The vertical singlet–triplet gap of dichlorocarbene, by partitioning

Dichlorocarbene, CCl₂, lies in the yz plane, with z pointing from C along the bisector of its two equal bonds. It has C–Cl = 1.74 Å and ∠ClCCl = 109°. Ĥ is the Coulomb Hamiltonian of 14 electrons (26 more are frozen) in 10 orbitals: 7a₁² 6b₂² 8a₁² 2b₁² 2a₂² 7b₂² 9a₁² of Hartree–Fock (RHF) in cc-pVDZ, and the 3 virtual combinations closest to the STO-3G space. Its rounded integrals define a finite-basis problem, not the continuum one. Energies are in mEh, with totals counted from E(RHF) = −956.763 Eh. The Fock levels are 7a₁ −809 (61% on Cl), 6b₂ −613 (73% on Cl), 8a₁ −580 (74% on Cl), 2b₁ −552 (85% on Cl), 2a₂ −485 (100% on Cl), 7b₂ −470 (100% on Cl), 9a₁ −406 (54% on C), 3b₁ 102 (85% on C), 10a₁ 284 (54% on C) and 8b₂ 343 (62% on C). Percentages are uncertified weights of orbitals on sets of like atoms and, below, of vectors in excitations i → a of the RHF determinant (only the largest are listed). The active orbitals are then relaxed to minimize the mean energy of the two states below (CASSCF), and keep their names.

Bound G = E(triplet) − E(singlet) between the lowest states of each spin in these orbitals (labels in C₂v), from growing sets of perturbatively selected configurations. Bounds are rounded outwards. Widths are taken from the printed bounds; other table entries, intermediate steps and diagnostics use unrounded values.

As an exception, the bounds on G come from the printed bounds on the two energies. The Ritz bound U is rounded up.

Each set starts from the heaviest configuration in its spin's lowest state, as found by an untimed diagonalization. The kept configurations give a Ritz bound U, with residual r. Replacing Ĥ's block among the others by anything smaller gives a lower bound, as a small Schur complement. Two choices are a flat floor q, and a scaled diagonal U + κ(D − U), with D each configuration's mean energy. The best q and κ are found from that whole block, and proved by Cholesky factorizations. For small r, the scaled bound is usually about U − e₂/κ, where e₂ = Σr²/(D − U) is the second-order correction.

The singlet (1294 ¹A₁ states) starts from RHF's occupations. Its largest second-order terms are 10.2 (6b₂ 2b₁ → 3b₁ 8b₂), 6.03 (6b₂² → 8b₂²) and 5.93 (7a₁ 6b₂ → 10a₁ 8b₂). With a residual norm of 291.27 and q = 172, the flat bound is 87.21 − √(84.79² + 291.27²) ≈ −216.2.
kept | ms | U | ‖r‖ | q | flat bound | e₂ | κ | scaled bound | state that limits κ
1 | 720 | 2.5 | 291 | 172 | −216.2 | 82.0 | 0.36 | −154.4 | 40% 2b₁ → 3b₁
6 | 820 | −14.1 | 255 | 226 | −177.6 | 58.5 | 0.42 | −126.6 | 23% 2a₂² → 3b₁²
24 | 740 | −45.3 | 179 | 251 | −144.1 | 25.5 | 0.44 | −101.7 | 26% 2a₂² → 3b₁²
86 | 530 | −66.5 | 98.2 | 490 | −94.0 | 5.08 | 0.49 | −80.2 | 27% 7b₂² 9a₁ → 3b₁² 10a₁
242 | 790 | −70.5 | 47.0 | 524 | −75.9 | 1.00 | 0.49 | −73.0 | 27% 7b₂² → 3b₁²
582 | 1500 | −71.50 | 15.8 | 564 | −72.05 | 0.0955 | 0.54 | −71.71 | 36% 7b₂² → 3b₁²
With 242 kept, the scaled bound is 1.4 under the uncertified −71.604, and the flat one 4.3. Plain U − e₂ is no bound: with 24 kept it gives −70.8, above that −71.604.

The triplet (1748 ³B₁ states) starts from 9a₁ → 3b₁. Its largest second-order terms are 29.5 (8a₁ → 3b₁), 9.31 (7a₁ → 3b₁) and 7.13 (8a₁ 9a₁ → 3b₁ 10a₁). With a residual norm of 310.74 and q = 179, the flat bound is 117.56 − √(61.44² + 310.74²) ≈ −199.2.
kept | ms | U | ‖r‖ | q | flat bound | e₂ | κ | scaled bound | state that limits κ
1 | 1600 | 56.2 | 311 | 179 | −199.2 | 126 | 0.32 | −143.0 | 61% 8a₁ → 3b₁
7 | 1800 | 14.0 | 242 | 318 | −135.0 | 46.4 | 0.43 | −89.3 | 32% 2a₂ 7b₂ → 3b₁²
29 | 1900 | −4.5 | 195 | 320 | −113.0 | 28.9 | 0.44 | −67.7 | 32% 2a₂ 7b₂ → 3b₁²
109 | 1400 | −25.7 | 111 | 329 | −84.2 | 7.47 | 0.47 | −44.2 | 36% 2a₂ 7b₂ → 3b₁²
309 | 1800 | −32.4 | 45.6 | 347 | −48.0 | 0.995 | 0.55 | −34.5 | 23% 2a₂ 7b₂² 9a₁ → 3b₁² 10a₁ 8b₂
788 | 3200 | −33.37 | 13.2 | 435 | −33.98 | 0.0701 | 0.59 | −33.52 | 24% 2a₂ 7b₂² 9a₁ → 3b₁² 10a₁ 8b₂
With 309 kept, the scaled bound is 1.0 under the uncertified −33.453, and the flat one 15. Plain U − e₂ is no bound: with 7 kept it gives −32.4, above that −33.453. Ignoring the signs outside the kept 309, as Gershgorin's discs do, would cut κ from 0.55 to −0.73.

Factorizations show that no other symmetry of either spin in this space falls below its bound. Row by row, with the better lower bound, G lies in [−145.5, 210.6], [−75.2, 140.6], [−22.4, 97.2], [22.3, 54.5], [36.0, 40.6] and [37.98, 38.34]. The last is [1.0334, 1.0433] eV, with a width of 0.94% of the uncertified |G| = 38.15 mEh. In this space the singlet is lower, as row 4 is the first to show.

Varying ∠ClCCl, with new orbitals and about 45% kept:
∠ClCCl | singlet | energy | triplet | energy | G
90° | ¹A₁, 92% RHF's occupations | [−38.56, −38.35] | ³B₁, 87% 9a₁ → 3b₁ | [22.54, 22.69] | [60.89, 61.25]
109° | ¹A₁, 92% RHF's occupations | [−71.71, −71.50] | ³B₁, 88% 9a₁ → 3b₁ | [−33.52, −33.37] | [37.98, 38.34]
130° | ¹A₁, 90% RHF's occupations | [−52.58, −52.39] | ³B₁, 89% 9a₁ → 3b₁ | [−43.94, −43.80] | [8.45, 8.78]
150° | ¹A₁, 85% RHF's occupations | [−7.39, −7.15] | ³B₁, 90% 9a₁ → 3b₁ | [−29.87, −29.72] | [−22.72, −22.33]
170° | ¹A₁, 63% RHF's occupations | [48.50, 48.70] | ³B₁, 87% 9a₁ → 3b₁ | [−3.25, −3.13] | [−51.95, −51.63]

So G falls at each step from 90° to 170°, and it has opposite signs at 130° and 150°.